Building the Kantorovich potential of five electrons on 12 sites of a square lattice

A finite lattice model has five electrons, at most one per site. The sites are A (1,0), B (2,0), C (3,0), D (1,1), E (2,1), F (3,1), G (0,2), H (1,2), J (2,2), K (3,2), L (1,3), M (2,3):

    A B C
    D E F
  G H J K
    L M

The Coulomb pair energy 120/r is rounded to w = 120, 85, 60, 54, 42, 40, 38, 33 at squared distances r² = 1, 2, 4, 5, 8, 9, 10, 13. The mean occupations are ρ = A 0.4, B 0.3, C 0.2, D 0.5, E 0.3, F 0.2, G 0.7, H 0.5, J 0.4, K 0.3, L 0.7, M 0.5. A plan is a mixture of configurations (lists of occupied sites) with these means, and V is the least mean repulsion of any plan. No quantum state with these occupations has less.

The pair energies are
    B   C   D   E   F  G   H   J   K   L   M
A 120  60 120  85  54 54  60  54  42  40  38
B     120  85 120  85 42  54  60  54  38  40
C          54  85 120 33  42  54  60  33  38
D             120  60 85 120  85  54  60  54
E                 120 54  85 120  85  54  60
F                     38  54  85 120  42  54
G                        120  60  40  85  54
H                            120  60 120  85
J                                120  85 120
K                                     54  85
L                                        120

Given any potential u on the sites, call a configuration's repulsion minus its sum of u its net energy. If c is the lowest of the 792 net energies, averaging gives V ≥ c + Σ u_i ρ_i. Start from the Fermi–Amaldi potential, 4/5 of Σ_{j≠i} w_ij ρ_j, rounded: u = A 235, B 249, C 210, D 297, E 314, F 254, G 232, H 337, J 323, K 246, L 255, M 263. The lowest are ACEHM, ACHKM, with c = 638 − 235 − 210 − 314 − 337 − 263 = −721, so V ≥ −721 + 1348.1 = 627.1.

If every lowest configuration has at most k electrons in a set S, but ρ(S) > k, raising u on S by δ gains δ(ρ(S) − k), until a fuller configuration ties. Each step scans many sets for an S with a large gain. It lists the configurations that are lowest, then one that ties with them soonest and its present net energy.
1. S = DEGHJL has ρ = 3.1 but gets at most 2 from ACEHM, ACHKM. AEHKL has 3 there, at 685 − 235 − 314 − 337 − 246 − 255 = −702, so δ = 19. Now u = (235, 249, 210, 316, 333, 254, 251, 356, 342, 246, 274, 263), c = −759, V ≥ 648.
2. S = LM has ρ = 1.2 but gets 1 from ACEHM, AEHKL, AFGJL, CDGJL. BDFLM has 2 there, at 638 − 249 − 316 − 254 − 274 − 263 = −718, so δ = 41. Now u = (235, 249, 210, 316, 333, 254, 251, 356, 342, 246, 315, 304), c = −800, V ≥ 656.2.
3. S = ABDGHJKM has ρ = 3.6 but gets at most 3 from ACEHM, AEHKL, AFGJL, BDFLM, CDELM, CDGJL. BDHKM has 5 there, at 691 − 249 − 316 − 356 − 246 − 304 = −780, so δ = 20/2 = 10. Now u = (245, 259, 210, 326, 333, 254, 261, 366, 352, 256, 315, 314), c = −830, V ≥ 662.2.
4. S = GKLM has ρ = 2.2 but gets at most 2 from ACEHM, AEHKL, AFGJL, BDFLM, BDHKM, CDGJL. BDKLM has 3 there, at 644 − 259 − 326 − 256 − 315 − 314 = −826, so δ = 4. Now u = (245, 259, 210, 326, 333, 254, 265, 366, 352, 260, 319, 318), c = −838, V ≥ 663.
5. S = BEGHJLM has ρ = 3.4 but gets 3 from AEHKL, AFGJL, BDFLM, BDHKM, BDKLM, CDGJL. AEGLM has 4 there, at 644 − 245 − 333 − 265 − 319 − 318 = −836, so δ = 2. Now u = (245, 261, 210, 326, 335, 254, 267, 368, 354, 260, 321, 320), c = −844, V ≥ 663.8.
6. S = DEFGHJKLM has ρ = 4.1 but gets 4 from AEGLM, AEHKL, AFGJL, BDFLM, BDGJL, BDHKM, BDKLM, BFGHM, CDGJL, CEGHM. DFGJL has 5 there, at 685 − 326 − 254 − 267 − 354 − 321 = −837, so δ = 7. Now u = (245, 261, 210, 333, 342, 261, 274, 375, 361, 267, 328, 327), c = −872, V ≥ 664.5.
7. S = HJLM has ρ = 2.1 but gets 2 from AEGLM, AEHKL, AFGJL, BDFLM, BDGJL, BDHKM, BDKLM, BFGHM, CDGJL, CEGHM, DFGJL. AEHLM has 3 there, at 747 − 245 − 342 − 375 − 328 − 327 = −870, so δ = 2. Now u = (245, 261, 210, 333, 342, 261, 274, 377, 363, 267, 330, 329), c = −876, V ≥ 664.7.
8. S = GHJKLM has ρ = 3.1 but gets at most 3 from AEGLM, AEHKL, AEHLM, AFGJL, BDFLM, BDGJL, BDHKM, BDKLM, BFGHM, CDGJL, CEGHM, DFGJL. BGHKM has 4 there, at 634 − 261 − 274 − 377 − 267 − 329 = −874, so δ = 2. Now u = (245, 261, 210, 333, 342, 261, 276, 379, 365, 269, 332, 331), c = −882, V ≥ 664.9.
9. S = ADGH has ρ = 2.1 but gets at most 2 from AEGLM, AEHKL, AEHLM, AFGJL, BDGJL, BDHKM, BDKLM, BFGHM, BGHKM, CDGJL, CEGHM, DFGJL. AFGHM has 3 there, at 611 − 245 − 261 − 276 − 379 − 331 = −881, so δ = 1. Now u = (246, 261, 210, 334, 342, 261, 277, 380, 365, 269, 332, 331), c = −884, V ≥ 665.

The lowest configurations can now be mixed into ρ, and such a plan attains the bound:
probability | configuration | repulsion | sum of u
0.2 | CDGJL | 54 + 33 + 54 + 33 + 85 + 85 + 60 + 60 + 85 + 85 = 634 | 1518
0.1 | AEGLM | 85 + 54 + 40 + 38 + 54 + 54 + 60 + 85 + 54 + 120 = 644 | 1528
0.1 | AEHKL | 85 + 60 + 42 + 40 + 85 + 85 + 54 + 60 + 120 + 54 = 685 | 1569
0.1 | AEHLM | 85 + 60 + 40 + 38 + 85 + 54 + 60 + 120 + 85 + 120 = 747 | 1631
0.1 | AFGHM | 54 + 54 + 60 + 38 + 38 + 54 + 54 + 120 + 54 + 85 = 611 | 1495
0.1 | BDGJL | 85 + 42 + 60 + 38 + 85 + 85 + 60 + 60 + 85 + 85 = 685 | 1569
0.1 | BDHKM | 85 + 54 + 54 + 40 + 120 + 54 + 54 + 60 + 85 + 85 = 691 | 1575
0.1 | BGHKM | 42 + 54 + 54 + 40 + 120 + 40 + 54 + 60 + 85 + 85 = 634 | 1518
0.1 | DFGJL | 60 + 85 + 85 + 60 + 38 + 85 + 42 + 60 + 85 + 85 = 685 | 1569
Hence V = 0.2·634 + 0.1·644 + 0.1·685 + 0.1·747 + 0.1·611 + 0.1·685 + 0.1·691 + 0.1·634 + 0.1·685 = 665, which is 176.91 below the mean field, Σ_{i<j} w_ij ρ_i ρ_j = 841.91. Relative to that 176.91, the gap was 21% initially, 5.0% after step 2, 0.68% after step 5, 0.17% after step 7 and 0.057% after step 8.